Stability against breakup of α K⁻ μ⁻ μ⁻

Four point charges move in continuous three-dimensional space, with H = Σ pᵢ²/2mᵢ + Σᵢ<ⱼ qᵢqⱼ/rᵢⱼ and ħ = 1. Particles 1 to 4 are α, K⁻, μ⁻, μ⁻, with charges +2, −1, −1, −1 and masses 35.28, 4.672, 1, 1 in muon masses, so that energies are in muonic hartree. Only Coulomb forces act, and nothing decays. E is the bottom of the spectrum, at zero total momentum, with identical particles symmetric in space. Labels such as 12 name groups of particles. Is there a bound state, and by how much?

All bounds are rounded outwards (lower ones down, upper ones up), with T and the required −V rounded up. Percentages come from the printed numbers and, except the first trial function's, are rounded down.

By the HVZ theorem the continuum starts at the lowest breakup into two fragments. A trial energy proves binding only against lower bounds on those. A fragment with no attraction counts as 0, and a pair with attraction −g/r and ν = 1/mᵢ + 1/mⱼ has −g²/(2ν). Triples are bounded below by a verified local energy (Barta) or by their pairs. Upper bounds come from Gaussians or from their own breakups. Rounded outwards:
12 (α K⁻): g = 2, ν = 1/35.28 + 1/4.672, energy [−8.2514, −8.2513]
13 (α μ⁻), 14: g = 2, ν = 1/35.28 + 1, energy [−1.9449, −1.9448]
123 (α K⁻ μ⁻), 124: [−8.7852, −8.7665], at least 6.2% below its pair 12
134 (α μ⁻ μ⁻): [−2.8317, −2.8197], at least 44% below its pair 13

The breakups, up to symmetry, are:
fragments | their charges | energy
123 + 4 | 0, −1 | [−8.7852, −8.7665]
12 + 34 | +1, −2 | [−8.2514, −8.2513]
134 + 2 | 0, −1 | [−2.8317, −2.8197]
13 + 24 | +1, −2 | [−1.9449, −1.9448]
234 + 1 | −3, +2 | 0
The lowest is 123 + 4.

A first trial function is exp(−Σ aᵢⱼrᵢⱼ²), with a₁₂ = 19, a₁₃ = a₁₄ = 0.11 and the rest zero. Its kinetic energy is (3/2)Σaν ≈ (3/2)(19 × 0.2424 + 2 × 0.11 × 1.028) ≈ 7.25. Each ⟨1/r⟩ is √(8/(πΩ)), where Ω is the pair's resistance in a network of conductances aᵢⱼ: Ω₁₂ = 0.05263, Ω₁₃ = Ω₁₄ = 9.091, Ω₂₃ = Ω₂₄ = 9.144, Ω₃₄ = 18.18. The potential energy is −2 × 6.956 − 4 × 0.5293 + 2 × 0.5277 + 0.3743 ≈ −14.60. The total, about −7.35, is 16% short of −8.7852.

Sums of such Gaussians, symmetrized and with every aᵢⱼ locally optimized as a random search adds terms, under a growing cap on their widths, give in ball arithmetic the upper bounds U. Margins are relative, and rounded down.
Gaussians | U | margin below −8.7852 | below −8.7665 (no proof) | seconds
1 | −7.44 | −15.4% | −15.2% | 0.03
3 | −8.63 | −1.77% | −1.56% | 0.1
8 | −8.75 | −0.401% | −0.189% | 0.3
20 | −8.7855 | 0.00341% | 0.216% | 0.9
60 | −8.7935 | 0.0944% | 0.307% | 2.5
200 | −8.7940 | 0.100% | 0.313% | 12

U first passes −8.7852 with 20 Gaussians. The system is bound, by at least 0.00880. A separate splitting of H into triples gives E ≥ −8.856, so the binding energy is at most 0.0895.

In the last trial state (⟨1/r⟩ is rounded so as to raise the energy, and ⟨r⟩ is uncertified):
pairs | qᵢqⱼ | ⟨1/r⟩ | ⟨r⟩ | ⟨r⟩ of the pair alone
12 | −2 | 8.2208 | 0.183 | 0.182
13, 14 | −2 | 0.71110 | 2.68 | 0.771
23, 24 | +1 | 0.69039 | 2.69 | –
34 | +1 | 0.31714 | 4.37 | –
Its potential energy is thus V ≤ −17.588, and its kinetic energy is found to be T ≤ 34.413/m₁ + 33.803/m₂ + 0.29178/m₃ + 0.29178/m₄. For other masses the same state, best dilated, gives E ≤ −V²/(4T). That proves binding if it's below each breakup whose fragments don't have opposite charges, since a 1/r tail binds any that do. For a fragment of three or more, lighter particles keep the lower bound, and ones f times as heavy at worst multiply it by f. For example:
change | T | E ≤ | those breakups ≥ | verdict
m₁ × 0.995 | 8.7992 | −8.788 | −8.786 (123 + 4) | bound
m₁ × 1.005 | 8.7894 | −8.798 | −8.830 (123 + 4) | undecided
m₂ × 0.995 | 8.8306 | −8.757 | −8.786 (123 + 4) | undecided
m₂ × 1.005 | 8.7583 | −8.829 | −8.830 (123 + 4) | undecided
m₃ × 0.995 | 8.7957 | −8.792 | −8.786 (123 + 4) | bound
m₃ × 1.005 | 8.7928 | −8.795 | −8.830 (123 + 4) | undecided
m₃ and m₄ × 0.995 | 8.7972 | −8.790 | −8.786 (123 + 4) | bound
m₃ and m₄ × 1.005 | 8.7914 | −8.796 | −8.830 (123 + 4) | undecided
At the original masses it's enough that −V ≥ 17.580 > √(4 × 8.7943 × 8.7852). The repulsions add up to at most 1.698 and can only raise thresholds, so they could all be 0.47% stronger.

Suppose that only one level of the trial state's symmetry lay below ρ = −8.7852, which isn't proved. With the state's variance of 1.24 and ρ − U ≥ 0.00888, Temple's inequality would give E ≥ −8.794084 − 1.24/0.00888 ≥ −149, no better than −8.856. A further calculation, which weights the residual by the inverse kinetic energy (Lehmann and Goerisch), would give −8.8147. Without the hypothesis, this shows only that some level lies between that value and ρ.